H₂⁺ in a hard spheroid

Let r₁ and r₂ be the distances from z = −1 and z = 1 on the axis. An electron is kept to r₁ + r₂ < 4, with ψ = 0 on the boundary and H = −½∇² − 1/r₁ − 1/r₂, in atomic units. Enclose E, the lowest level with L_z = 2, in the 3D continuum.

Bounds are rounded outwards (lower ones down, upper ones up), as are the least and greatest ratios before they are added. Gaps come from the printed numbers.

Removing the wall and merging the charges gives E ≥ −2/9.

With ξ, η = (r₁ ± r₂)/2 and ψ = (x + iy)² f(ξ)g(η), 2r₁r₂(H − ε)ψ/ψ = α(ξ) + β(η), where
  αf = (1 − ξ²)f″ − 6ξf′ − (2εξ² + 4ξ)f,
  βg = (η² − 1)g″ + 6ηg′ + 2εη²g.
For positive f and g that vanish at the wall, min α + min β ≥ 0 proves E ≥ ε, and max α + max β ≤ 0 proves E ≤ ε, since (H − ε)ψ/ψ then has one sign (Barta). Put ξ = 1 + t in f and η = 1 − 2t in g, with derivatives in t from now on. When a quotient's numerator and denominator are expanded in t^j(1 − t)^(n − j), it is a weighted mean of the ratios of their coefficients.

At ε = 3.5:
  αf = −(2t + t²)f″ − (6 + 6t)f′ − (11 + 18t + 7t²)f, and a finite α needs f″(1) = −4f′(1),
  f = (1 − t)(4 − 4t + t²) = 4 − 8t + 5t² − t³,
  α = (4 − 12t + 9t² + 10t³ − 7t⁴)/(4 − 4t + t²),
  with ratios 4/4 ≈ 1.000, 4/12 ≈ 0.333, −3/13 ≈ −0.231, 8/6 ≈ 1.333, 4/1 ≈ 4.000.
  βg = −(t − t²)g″ − (3 − 6t)g′ + (7 − 28t + 28t²)g,
  g = 1 + 2t − 4t³ + 2t⁴,
  β = (1 − 2t + 32t² − 116t³ + 198t⁴ − 168t⁵ + 56t⁶)/(1 + 2t − 4t³ + 2t⁴),
  with ratios 1/1 ≈ 1.000, 4/8 ≈ 0.500, 37/25 ≈ 1.480, 12/36 ≈ 0.333, 37/25 ≈ 1.480, 4/8 ≈ 0.500, 1/1 ≈ 1.000.
Since −0.24 + 0.33 > 0, E ≥ 3.5.

At ε = 4.2:
  αf = −(2t + t²)f″ − (6 + 6t)f′ − (12.4 + 20.8t + 8.4t²)f,
  f = (1 − t)(4 − 3t − t² + t³) = 4 − 7t + 2t² + 2t³ − t⁴,
  α = (−7.6 + 6t + 5.2t² − 2.4t³ − 12.4t⁴ − 8.4t⁵)/(4 − 3t − t² + t³),
  with ratios −7.6/4 ≈ −1.900, −32/17 ≈ −1.882, −46.8/27 ≈ −1.733, −26.8/20 ≈ −1.340, −15.6/7 ≈ −2.229, −19.6/1 ≈ −19.600.
  βg = −(t − t²)g″ − (3 − 6t)g′ + (8.4 − 33.6t + 33.6t²)g,
  g = 2 + 5t − t² − 6t³ − 2t⁴ + 6t⁵ − 2t⁶,
  β = (1.8 + 12.8t − 33.2t² + 55.2t³ − 130.8t⁴ + 312t⁵ − 417.6t⁶ + 268.8t⁷ − 67.2t⁸)/(2 + 5t − t² − 6t³ − 2t⁴ + 6t⁵ − 2t⁶),
  with ratios 1.8/2 ≈ 0.900, 27.2/21 ≈ 1.295, 106.8/90 ≈ 1.187, 225.6/205 ≈ 1.100, 221.2/268 ≈ 0.825, 225.6/205 ≈ 1.100, 106.8/90 ≈ 1.187, 27.2/21 ≈ 1.295, 1.8/2 ≈ 0.900.
Since −1.34 + 1.30 < 0, E ≤ 4.2.

Polynomials fitted to flatten α and β do better, and are checked exactly. Numerical solutions guide the fits and each ε. The ranges are taken at ε ≈ E, and gaps are relative to the rise 4.12 above the free level for charge 2.
degree | range of α | range of β | lower | upper | relative gap | seconds
2 | 21 | 1.0 | 3.1 | 9.2 | 1.5 | 0.2
3 | 1.8 | 1.0 | 3.6 | 5.1 | 0.36 | 0.2
4 | 0.72 | 0.054 | 3.80 | 4.02 | 0.053 | 0.2
6 | 0.0073 | 0.0016 | 3.8918 | 3.8942 | 5.8e-4 | 0.1
8 | 4.8e-5 | 2.9e-5 | 3.892967 | 3.892988 | 5.1e-6 | 0.2
11 | 1.5e-9 | 3.7e-7 | 3.892977546 | 3.892977643 | 2.4e-8 | 0.2
15 | 1.0e-12 | 2.6e-11 | 3.8929775942469 | 3.8929775942559 | 2.2e-12 | 0.3
α and β approach the separation constants −1.010 and 1.010 (uncertified).

Varying the wall's ξ:
wall's ξ | lower | upper
1.7 | 6.725330 | 6.725331
2 | 3.892977 | 3.892978
2.4 | 2.148780 | 2.148781
2.8 | 1.279458 | 1.279459